A strict-correlation bound on the ground state of two electrons hopping on 9 sites of a triangular lattice

A finite lattice model has two spin-polarized electrons, at most one per site. Along two unit vectors at 60°, the sites are A (0,0), B (1,0), C (0,1), D (1,1), E (2,1), F (1,2), G (2,2), H (0,3), J (1,3):

  A B
   C D E
      F G
     H J

The softened Coulomb pair energy 120/√(r² + 1) is rounded to w = 85, 60, 54, 42, 38, 33, 32 at squared distances r² = 1, 3, 4, 7, 9, 12, 13. With n_i counting the particles on site i, the Hamiltonian is Ĥ = T + W, where W is the total repulsion and T hops with amplitude −t = −8 along the bonds AB, AC, BC, BD, CD, DE, DF, EF, EG, FG, FH, FJ, GJ, HJ. E₀ is its lowest eigenvalue.

Bounds are rounded outwards (lower ones down, upper ones up). Gaps come from the printed numbers.

The pair energies are
   B  C  D  E  F  G  H  J
A 85 85 60 42 42 33 38 32
B    85 85 60 54 42 42 38
C       85 54 60 42 54 42
D          85 85 60 60 54
E             85 85 54 60
F                85 85 85
G                   60 85
H                      85

Upper bounds. Without hopping, the best configuration (list of occupied sites) is AJ, with repulsion 32, so E₀ ≤ 32. A trial vector from diagonalizing 36 states gives E₀ ≤ 0.62, with ⟨n⟩ = A 0.46, B 0.28, C 0.22, D 0.05, E 0.07, F 0.20, G 0.27, H 0.11, J 0.34. Gaps are relative to the 31.38 that hopping gains.

Lower bounds. For any potential u, Ĥ = (T + Σ u_i n_i) + (W − Σ u_i n_i). The first part describes free fermions, and is at least the sum of its lowest filled levels, which are rounded down here. The second is classical, and is at least its minimum over the 36 configurations.
1. Take u = 0. The filled levels sum to −26.95 − 19.23 = −46.18. The classical minimum is 32, at AJ. So E₀ ≥ −14.18 (gap 47%).
2. Take the mean field of the trial occupations, Σ_{j≠i} w_ij ⟨n_j⟩, rounded and shifted: u = (0, 25, 33, 53, 38, 38, 17, 29, 10). The filled levels sum to −5.45 − 2.55 = −8.00. The classical minimum is 60 − 82 = −22, at DH. So E₀ ≥ −30.00 (gap 98%).
3. Maximize over u, which is Kohn–Sham theory with the strictly correlated functional, and round: u = (3, 9, 12, 25, 10, 10, 1, 4, 0). The filled levels sum to −20.14 − 10.65 = −30.79. The classical minimum is 42 − 13 = 29, at AE (tied with AF, AG, AJ, BH, BJ, CG and DJ). So E₀ ≥ −1.79 (gap 7.7%).

Before u is rounded, mixtures of the free ground states and of the classical minima share one density, A 0.37, B 0.30, C 0.25, D 0.08, E 0.10, F 0.23, G 0.25, H 0.12, J 0.30 (uncertified). The determinant of the filled levels is itself a trial state, with energy at most 1.6. The gap of 2.41 has two sources: the trial vector lies 0.55 above step 3's sum of levels and 1.86 above its classical minimum. Eight of the vector's likeliest configurations are
configuration | repulsion W | Σu | W − Σu above its minimum | probability
AJ | 32 | 3 | 0 | 0.142
AG | 33 | 4 | 0 | 0.122
AF | 42 | 13 | 0 | 0.102
BJ | 38 | 9 | 0 | 0.100
CJ | 42 | 12 | 1 | 0.076
BG | 42 | 10 | 3 | 0.071
CG | 42 | 13 | 0 | 0.066
BF | 54 | 19 | 6 | 0.053

Changing the hopping, with u optimized anew and each gap relative to that hopping's gain:
t | E₀ ≥, with u = 0 | E₀ ≥, best u | E₀ ≤ | gap
2 | 20.4 | 27.678 | 28.002 | 8.1%
5 | 3.1 | 14.14 | 15.58 | 8.8%
8 | −14.2 | −1.79 | 0.62 | 7.7%
15 | −54.6 | −40.63 | −37.25 | 4.9%
50 | −256.6 | −240.68 | −236.55 | 1.5%
200 | −1122.4 | −1105.78 | −1101.28 | 0.40%